Sturmian bounds for He₂H₁₆¹⁹⁺ as a bicapped octagonal antiprism

Nuclei 1–8 (charge 1) are at height z = 0.3, 0.78 from the z axis, at azimuths 0°, 45°, …, 315°; nuclei 9–16 (charge 1) are at height z = −0.3, 0.78 from the z axis, at azimuths 22.5°, 67.5°, …, 337.5°; nucleus 17 (charge 2) is at (0,0,0.78); nucleus 18 (charge 2) is at (0,0,−0.78). They are held fixed. An electron in ℝ³, at distances r₁, …, r₁₈ from them, has H = −½Δ − 1/r₁ − … − 1/r₁₆ − 2/r₁₇ − 2/r₁₈ in atomic units. We enclose its ground energy E.

Bounds are rounded outwards (lower ones down, upper ones up), and the ratios Mv/v up for E's lower bound and down for its upper one. Gaps and percentages of −E come from the printed bounds.

The point group D₈d makes the sites within {1–16} and {17,18} equivalent. The table gives the distances Rᵢⱼ, the potential of the other charges Zⱼ, and ⟨H⟩ (rounded up) in each nucleus's own 1s orbital. Distances, overlaps and matrices are shown rounded, but used unrounded.
site | to 1–16 | to 17,18 | Σ Zⱼ/Rᵢⱼ | 1s energy
1 | 0.597 (×2), 0.673 (×2), 1.05 (×2), 1.10 (×2), 1.43 (×2), 1.44 (×2), 1.56, 1.64 (×2) | 0.916, 1.33 | 18.4 | −13.5
17 | 0.916 (×8), 1.33 (×8) | 1.56 | 16.0 | −17.2
Site 17 gives E ≤ −17.2, and merging all 20 units of charge gives E ≥ −200.

In the inner product of −½Δ + k²/2, k/rᵢ = Σₙ Pᵢₙ/n, where Pᵢₙ projects on the n² Sturmians of shell n about site i (hydrogen orbitals, all with exponent k). So H ≥ −k²/2 exactly when K = Σ ZᵢPᵢₙ/n is at most k (Birman–Schwinger). Past shell N, replacing 1/n by 1/(N+1) raises K and gives a lower bound on E, while replacing it by 0 gives an upper bound. As Σₙ Pᵢₙ = 1, either leaves a finite matrix.

For N = 1, K ≤ 10 + ½Σ ZᵢPᵢ₁, and that sum's nonzero eigenvalues are those of Mᵢⱼ = S(Rᵢⱼ)Zⱼ, with the overlap S(R) = (1+kR)e^(−kR). For a positive v, the top one lies between the least and greatest (Mv)ᵢ/vᵢ (Collatz–Wielandt). At k = 11.2, S(0.597) = 0.0096, S(0.673) = 0.0046 and the rest are under 0.0005. With v = 1 the greatest ratio is 2.004. So K ≤ 10 + 2.004/2 ≤ 11.2, and E ≥ −62.72.
For the upper bound, K ≥ Σ ZᵢPᵢ₁. At k = 3.5, S(0.597) = 0.382, S(0.673) = 0.318, S(0.916) = 0.170, S(1.05) = 0.117, S(1.10) = 0.102, S(1.33) = 0.053, S(1.43) = 0.040, S(1.44) = 0.039, S(1.56) = 0.027 and S(1.64) = 0.021. Here are M, with its columns summed over equivalent sites, and a v:
M | 1–16 | 17,18 | v | Mv/v
1 | 3.070 | 0.448 | 1 | 3.517
17 | 1.792 | 2.055 | 1 | 3.846
So K reaches 3.517 ≥ 3.5, and E ≤ −6.125.

More shells, with k tuned, give these bounds in interval arithmetic. Only functions invariant under D₈d are needed, as the ground state is positive.
N | functions | tail 20/(N+1) | lower | upper | gap/(−E) | time
1 | 2 | 10 | −60.6 | −6.2 | 258% | 40 ms
2 | 7 | 20/3 | −32.1 | −10.9 | 101% | 40 ms
3 | 16 | 5 | −22.9 | −15.3 | 36% | 30 ms
4 | 30 | 4 | −21.4 | −18.7 | 13% | 40 ms
6 | 77 | 20/7 | −21.12 | −20.97 | 0.71% | 50 ms
8 | 156 | 20/9 | −21.092 | −21.057 | 0.17% | 50 ms
12 | 452 | 20/13 | −21.0840 | −21.0749 | 0.043% | 0.3 s
16 | 988 | 20/17 | −21.0822 | −21.0784 | 0.018% | 1.7 s
20 | 1838 | 20/21 | −21.0815 | −21.0794 | 0.010% | 7.3 s
From N = 12 to 20 the gap falls like N^−2.9. The upper bound passes site 17's −17.2 by N = 4. An uncertified Ritz calculation in 594 Gaussians gives −21.0799.

A cut only misprices the weight beyond it. Here, uncertified, are the N = 20 trial state's weights ⟨Pᵢₙ⟩ in percent, the Gaussians' ⟨1/rᵢ⟩ = −∂E/∂Zᵢ, and the same derivative of the N = 2 lower bound.
site | n=1 | 2 | 3 | 4 | 5 | 6 | n>6 | ⟨1/rᵢ⟩ | at N=2
1 | 3.7 | 14.4 | 27.3 | 28.9 | 17.9 | 6.1 | 1.7 | 1.16 | 2.66
17 | 5.5 | 15.4 | 28.1 | 29.8 | 16.2 | 3.9 | 1.1 | 1.24 | 5.30
So ⟨−½Δ⟩ ≈ −21.08 + 16×1.16 + 4×1.24 ≈ 2.4. Cutting only some sites from 12 shells to 2 drops the lower bound from −21.09 to −28.49 for {1–16} (35% of −E) and −21.97 for {17,18} (4.2%).

Taking one nucleus away, with the others fixed, releases its repulsion less the rise in E:
removed | N | new E | repulsion lost | net energy released
1 | 6 | [−20.03, −19.90] | [18.3634, 18.3635] | [17.18, 17.32]
17 | 13 | [−18.9278, −18.9210] | [32.0440, 32.0441] | [29.8835, 29.8925]
Losing nucleus 17 provably releases most among these.